The Neumann gap of a polyomino of 16 squares

· · A · · ·
B · C D E ·
F · G · · ·
H I J K L M
N O · P · ·

With ∂ψ/∂n = 0 on the boundary of these 16 unit squares, the continuum −∇² has λ₁ = 0. Bound λ₂. Does the Payne–Weinberger bound for convex regions survive?

Bounds are rounded outwards (lower ones down, upper ones up). Widths and ratios come from the printed bounds.

Let m be the mean of ψ on a square. Over adjacent pairs, Σ(m − m′)² ≤ ∫|∇ψ|², and the variance within the squares is at most ∫|∇ψ|²/π². Adding the variances between and within them gives 1/λ₂ ≤ 1/a + 1/π², where a is the gap of the squares' graph Laplacian.

Dropping NO leaves a tree. Join every pair of squares by its path. By Cauchy–Schwarz, 16/a is at most the largest total length of the paths through one link.

link | smaller side | sizes | each side's summed distances to it | total length
IJ | BFHINO | 6, 10 | 9, 21 | 6×10 + 10×9 + 6×21 = 276
GJ | ACDEG | 5, 11 | 8, 23 | 5×11 + 11×8 + 5×23 = 258
CG | ACDE | 4, 12 | 4, 34 | 4×12 + 12×4 + 4×34 = 232
HI | BFHN | 4, 12 | 4, 32 | 4×12 + 12×4 + 4×32 = 224
JK | KLMP | 4, 12 | 4, 28 | 4×12 + 12×4 + 4×28 = 208
CD | DE | 2, 14 | 1, 47 | 2×14 + 14×1 + 2×47 = 136
FH | BF | 2, 14 | 1, 45 | 2×14 + 14×1 + 2×45 = 132
KL | LM | 2, 14 | 1, 41 | 2×14 + 14×1 + 2×41 = 124
DE | E | 1, 15 | 0, 61 | 15 + 61 = 76
BF | B | 1, 15 | 0, 59 | 15 + 59 = 74
LM | M | 1, 15 | 0, 55 | 15 + 55 = 70
AC | A | 1, 15 | 0, 49 | 15 + 49 = 64
HN | N | 1, 15 | 0, 47 | 15 + 47 = 62
KP | P | 1, 15 | 0, 43 | 15 + 43 = 58
IO | O | 1, 15 | 0, 39 | 15 + 39 = 54

So a ≥ 4/69 and λ₂ ≥ 0.0576. The full Laplacian has the diagonal (1, 1, 3, 2, 1, 2, 2, 3, 3, 3, 3, 2, 1, 2, 2, 1). With 0.101 taken off it, the pivots are 0.899, 0.899, 1.79, 1.34, 0.152, 0.787, −0.041, 1.63, 2.28, 26.8, 2.86, 1.55, 0.254, 1.12, 0.0020, 0.115. Only G's is negative, so a > 0.101 and λ₂ ≥ 0.0999. From above, try a bilinear ψ with these corner values:

  ·   ·  20  20   ·   ·   ·
−23 −23  18  19  21  23   ·
−21 −21  12  14  21  23   ·
−18 −15  −1   2   2   3   3
−15 −13  −8   1   2   3   3
−14 −13 −12   2   1   ·   ·

Summed from A to P, ∫|∇ψ|² = (16 + 24 + 196 + 184 + 24 + 144 + 976 + 76 + 660 + 348 + 4 + 6 + 0 + 16 + 94 + 4)/6 = 462, ∫ψ² = (13348 + 17436 + 9028 + 12742 + 17436 + 12726 + 2128 + 8410 + 3390 + 246 + 112 + 228 + 324 + 6814 + 4804 + 82)/36 = 18209/6 and ∫ψ = −3/4. Without its mean, ψ gives λ₂ ≤ 0.153. On triangles of diameter h, Crouzeix–Raviart elements with Liu's correction, and conforming linear ones, give these lower and upper bounds:

h | edges | lower | upper | width/upper | time
1 | 112 | 0.114 | 0.155 | 26% | 8 ms
1/2 | 416 | 0.124 | 0.141 | 12% | 10 ms
1/4 | 1600 | 0.1291 | 0.1355 | 4.7% | 30 ms
1/8 | 6272 | 0.1309 | 0.1335 | 1.9% | 0.2 s (also bounding λ₃ to λ₆)

The farthest corners are 6 apart across and 3 in height. For a convex region, Payne and Weinberger would give λ₂ ≥ π²/45 = 0.219. Here that is false: it is 1.64 times the upper bound 0.1335, and the bilinear trial state already refutes it.